Lowest level of a pentomino with attractive walls

· A B C
D E · ·

In the union of these 5 unit squares, a particle has the energy ∫|∇ψ|² + ∮αψ², so that ∂ψ/∂n + αψ = 0 on the boundary. Here α = −1 on every wall. Bound the lowest eigenvalue λ, in the continuum. How does λ respond to a change of one wall?

Bounds are rounded outwards (lower ones down, upper ones up). Gaps come from the printed bounds.

A constant ψ gives λ ≤ (−1×12)/5 = −12/5. Along a straight run of squares, the energy per unit probability is at least the lowest level of an interval with the same length and end coefficients.

direction | runs | length | α at the ends | level ≥
along x | ABC | 3 | −1, −1 | −1.170
along x | DE | 2 | −1, −1 | −1.440
along y | AE | 2 | −1, −1 | −1.440
along y | B, C, D | 1 | −1, −1 | −2.383

No square's two runs are cheaper than D's, so slicing gives λ ≥ −3.823.

From above, try a piecewise bilinear ψ with these corner values:

 ·  7  4  7 19
13  4  3  7 19
13  6  8  ·  ·

Summed over A to E, ∫|∇ψ|² = (52 + 76 + 864 + 394 + 84)/6 = 245 and ∫ψ² = (754 + 1030 + 6516 + 3112 + 1032)/36 = 1037/3. The integral of ψ² is 3799/3 where α = −1. So λ ≤ −3064/1037 ≤ −2.954.

Hersch's method gives each shared edge its own number p, and adds p∫ψ² over that edge to the energy on one side and −p∫ψ² on the other, which changes nothing in total. Each square then separates into intervals with these Robin coefficients at their ends (α at walls), and λ is at least the lowest square's level. The table gives each interval's two coefficients and its ground state, with rounded constants and coordinates measured within the square, and adds up the exact levels, each rounded down.

square | x ends: ground state | y ends: ground state | level ≥
A | (−1, −0.29): cosh(1.28(1−x) − 0.23) | (−0.46, −1): cosh(1.33y − 0.36) | −1.638 − 1.778 = −3.416
B | (0.29, −0.88): cosh(1.02x + 0.29) | (−1, −1): cosh(1.54y − 0.77) | −1.037 − 2.383 = −3.420
C | (0.88, −1): cosh(1.02x + 1.3) | (−1, −1): cosh(1.54y − 0.77) | −1.039 − 2.383 = −3.422
D | (−1, 0.88): cosh(1.02(1−x) + 1.3) | (−1, −1): cosh(1.54y − 0.77) | −1.039 − 2.383 = −3.422
E | (−0.88, −1): cosh(1.49x − 0.68) | (−1, 0.46): cosh(1.10(1−y) + 0.45) | −2.222 − 1.201 = −3.423

Hence λ ≥ −3.423, set by E. Subdividing tightens this. Each row below uses the optimal p on its grid for the lower bound, and Rayleigh–Ritz with piecewise biquadratic functions for the upper one. Graded parts grow as 1:3:5:… from both ends.

parts per side | numbers p | functions | lower | upper | gap/(−upper) | time
1 | 4 | 33 | −3.421 | −3.407 | 0.41% | 8 ms
2 equal | 28 | 105 | −3.4130 | −3.4092 | 0.11% | 20 ms
4 graded | 136 | 369 | −3.4109 | −3.4097 | 0.035% | 20 ms
8 graded | 592 | 1377 | −3.41012 | −3.40984 | 0.0082% | 60 ms
16 graded | 2464 | 5313 | −3.409924 | −3.409854 | 0.0021% | 0.2 s

With a single wall changed, the same two methods give these enclosures of λ, for seven of the eight walls.

wall | α | lower | upper
right of E | −1 → 0 | −3.380 | −3.379
bottom of DE | −1 → 0 | −3.374 | −3.373
right of C | −1 → 0 | −3.345 | −3.343
bottom of BC | −1 → 0 | −3.336 | −3.335
left of A | −1 → 0 | −3.379 | −3.378
top of ABC | −1 → 0 | −3.315 | −3.313
left of D | −1 → 0 | −3.378 | −3.377